A wire network of six cells at flux 1/8 per square

· · · 1 · · ·
· · 1 1 2 3 ·
1 1 1 1 4 4 5
6 · 1 1 · · ·

Equal digits mark the unit squares of one cell, and thin wires follow the cells' outlines. With f = 1/8 flux quanta per square, bound the lowest eigenvalue λ of (−i d/ds − a)², where a is the vector potential along a wire and junctions are Kirchhoff. In a superconductor, λ sets the Little–Parks shift of Tc.

Bounds are rounded outwards (lower ones down, upper ones up). Percentages come from the printed bounds.

From the picture's lower left corner, the junctions are at A(4, 3), B(5, 3), C(4, 2), D(5, 2), E(6, 2), F(0, 1), G(1, 1), H(4, 1), I(6, 1). A ring of length P whose flux is δ from an integer costs at least (2πδ/P)². Share out each wire's kinetic energy among rings:

cells enclosed | wires | P | flux | level | share | share×level ≥
6 | FG FG′ | 4 | 1/8 | π²/256 | 1/2 | 0.0192
1, 2, 4 | AB AF BD DE EI FG GH HI | 20 | 3/2 | π²/400 | 1/4 | 0.0061
1, 4, 5 | AC AF CD DE EI′ FG GH HI | 22 | 3/2 | π²/484 | 1/4 | 0.0050
2, 3, 4 | AB AC BE CH EI HI | 8 | 1/2 | π²/64 | 1/4 | 0.0385
3, 4, 5 | BD BE CD CH EI′ HI | 10 | 1/2 | π²/100 | 1/4 | 0.0246
1, 2, 3, 6 | AB AF BE CD CH DE FG′ GH | 22 | 3/2 | π²/484 | 1/2 | 0.0101

No wire's shares may exceed 1 in all, and each wire collects share×level from every ring through it. The phase θ is for later.

wire | cells beside it | ℓ | θ = 2πf∫x dy | share used | cost per probability
AB | 2 | 1 | 0 | 1 | 0.0061 + 0.0385 + 0.0101 = 0.0547
AC | 1, 2 | 1 | −π | 1/2 | 0.0050 + 0.0385 = 0.0435
AF | 1 | 8 | −π/4 | 1 | 0.0061 + 0.0050 + 0.0101 = 0.0212
BD | 2, 3 | 1 | −5π/4 | 1/2 | 0.0061 + 0.0246 = 0.0307
BE | 3 | 2 | −3π/2 | 1 | 0.0385 + 0.0246 + 0.0101 = 0.0732
CD | 2, 4 | 1 | 0 | 1 | 0.0050 + 0.0246 + 0.0101 = 0.0397
CH | 1, 4 | 1 | −π | 1 | 0.0385 + 0.0246 + 0.0101 = 0.0732
DE | 3, 4 | 1 | 0 | 1 | 0.0061 + 0.0050 + 0.0101 = 0.0212
EI | 4, 5 | 1 | −3π/2 | 1/2 | 0.0061 + 0.0385 = 0.0446
EI′ | 5 | 3 | −7π/4 | 1/2 | 0.0050 + 0.0246 = 0.0296
FG | 1, 6 | 1 | 0 | 1 | 0.0192 + 0.0061 + 0.0050 = 0.0303
FG′ | 6 | 3 | π/4 | 1 | 0.0192 + 0.0101 = 0.0293
GH | 1 | 5 | π/2 | 1 | 0.0061 + 0.0050 + 0.0101 = 0.0212
HI | 4 | 2 | 0 | 1 | 0.0061 + 0.0050 + 0.0385 + 0.0246 = 0.0742

The cheapest wire bounds the whole, so λ ≥ 0.0212, set by AF, DE and GH. From above, London's trial state has constant modulus. If its phase winds (1, 0, 0, 0, 0, 0) times around the cells, its loop currents 2πj obey Kirchhoff's equations, with lengths as resistances and winding − flux as the source:

16j₁ − j₂ − j₄ − j₆ = 1 − 9/8
−j₁ + 4j₂ − j₃ − j₄ = −1/8
−j₂ + 4j₃ − j₄ = −1/8
−j₁ − j₂ − j₃ + 6j₄ − j₅ = −1/4
−j₄ + 4j₅ = −1/8
−j₁ + 4j₆ = −1/8

Thus j ≈ (−0.01940, −0.07244, −0.06856, −0.07681, −0.05045, −0.03610), and Σj×(right side) ≈ 0.05007. Times 4π², over the total length 31, this gives λ ≤ 0.06377. The windings (2, 0, 0, 0, 0, 0) give the next-lowest value, 0.09852.

Solving on each wire gives an exact count. The levels below k² number Σ⌊kℓ/π⌋ plus the negative pivots of the Hermitian matrix with diagonal Σ cot kℓ and off-diagonals −Σexp(iθ)/sin kℓ.

Here every kℓ is below π, so only the pivots count.

k | pivots, A to I | count
0.1925 | 10.3, 10.1, 12.0, 9.41, 9.16, 6.48, 0.534, 0.327, 0.261 | 0
0.1926 | 10.3, 10.1, 12.0, 9.40, 9.16, 6.47, 0.531, 0.303, −0.0091 | 1

The count gives 0.037056 ≤ λ ≤ 0.037095. The rings reach 57% of that upper bound, and London's exceeds it by 72%.

The three methods at this and other fields:

flux f | rings' bound, best shares | λ | London's bound | windings
1/16 | 0.0124 | 0.0235 to 0.0236 | 0.0247 | (1, 0, 0, 0, 0, 0)
1/8 | 0.0228 | 0.037056 to 0.037095 | 0.0638 | (1, 0, 0, 0, 0, 0)
3/16 | 0.0178 | 0.0531 to 0.0532 | 0.113 | (2, 0, 0, 1, 0, 0)
1/4 | 0.0294 | 0.0697 to 0.0698 | 0.121 | (2, 0, 0, 1, 0, 0)
3/8 | 0.0240 | 0.0934 to 0.0935 | 0.224 | (4, 0, 0, 1, 0, 0)
1/2 | 0.0355 | 0.0982 to 0.0983 | 0.296 | (4, 1, 0, 1, 1, 1)